Relaxation rate of a birth–death process with stimulated and spontaneous emission

A count n = 0, 1, 2, … rises by one at rate b(n) = (n + 1) (stimulated and spontaneous emission) and falls by one at rate d(n) = 0.02n(n − 1)(n − 2) + 0.1n(n + 5) (three-body loss + recombination with an excess partner). Bound the generator's gap Δ, with no cut-off on n.

Bounds are rounded outwards (lower ones down, upper ones up), and the constant B in Hardy's inequality is rounded up. Percentages come from the printed bounds.

For any observable f, the differences f(n+1) − f(n) decay under a tridiagonal matrix whose row n is −d(n), a(n) = b(n) + d(n+1), −b(n+1). Constants drop out, so its lowest level is Δ. A positive trial vector with successive ratios v(n) gives Chen's Barta-type bound Δ ≥ inf κ(n), κ = a(n) − d(n)/v(n−1) − b(n+1)v(n).
With v = 1, κ = 0.06n² + 0.14n − 0.4, and runs −0.4, −0.2, 0.12, 0.56, 1.12, 1.8, …. Its least value is at n = 0, and gives no bound.

From π(n+1)/π(n) = b(n)/d(n+1), the equilibrium π runs 0.0631, 0.1052, 0.1503, 0.1789, 0.1754, 0.1415, 0.0943, 0.0524, 0.0245, 0.0097, 0.0033, …, with median 4. Hardy's inequality gives Δ ≥ 1/(4B), where B is the largest product of a tail's probability and the resistance Σ1/(πb) between it and the median. From the unrounded π, the largest on each side are 0.0631 × 24.2 for n ≤ 0 and 0.186 × 2.32 for n ≥ 6. So Δ ≥ 1/(4 × 1.53) ≥ 0.163.

To force κ ≥ x, take p(n) = b(n+1)v(n) from the pivots p(n) = a(n) − x − b(n)d(n)/p(n−1):
n | b | d | a | p at x = 0.6, rounded down | at 0.61, up
0 | 1 | 0 | 1.6 | 1 | 0.99
1 | 2 | 0.6 | 3.4 | 1.6 | 1.58
2 | 3 | 1.4 | 5.52 | 2.29 | 2.26
3 | 4 | 2.52 | 8.08 | 3.07 | 3.01
4 | 5 | 4.08 | 11.2 | 3.95 | 3.82
5 | 6 | 6.2 | 15 | 4.98 | 4.66
6 | 7 | 9 | 19.6 | 6.34 | 5.48
7 | 8 | 12.6 | 25.12 | 8.62 | 6.12
8 | 9 | 17.12 | 31.68 | 13.2 | 5.9
9 | 10 | 22.68 | 39.4 | – | 0.35
10 | 11 | 29.4 | 48.4 | – | −876
As p(8) ≥ b(9), continue with v = 1. Then κ(9 + j) − 0.6 ≥ 0.06j² + 1.22j + 5.12 ≥ 0, so Δ ≥ 0.6. The pivot −876 shows that a finite block has a level at or below 0.61, so Δ ≤ 0.61.

The same two tests, with x optimized:
pivots kept | tail v | Δ ≥ | Δ ≤ | width over the best upper bound | seconds
2 | 1 | none | 1.09 | – | 0.03
4 | 1 | 0.207 | 0.751 | 90% | 0.04
6 | 1 | 0.538 | 0.646 | 18% | 0.03
8 | 1 | 0.6008 | 0.6137 | 2.1% | 0.03
10 | 1 | 0.60633 | 0.60741 | 0.18% | 0.03
12 | 1 | 0.606680 | 0.606737 | 0.0094% | 0.03
14 | 1 | 0.606694 | 0.606697 | <0.001% | 0.03

So 0.606694 ≤ Δ ≤ 0.606697, a width of under 0.001% of the upper bound. Hardy reaches 27% of that bound. The test function n has ⟨b⟩/Var n ≈ 4.62/4.40, about 1.73 times that bound (uncertified).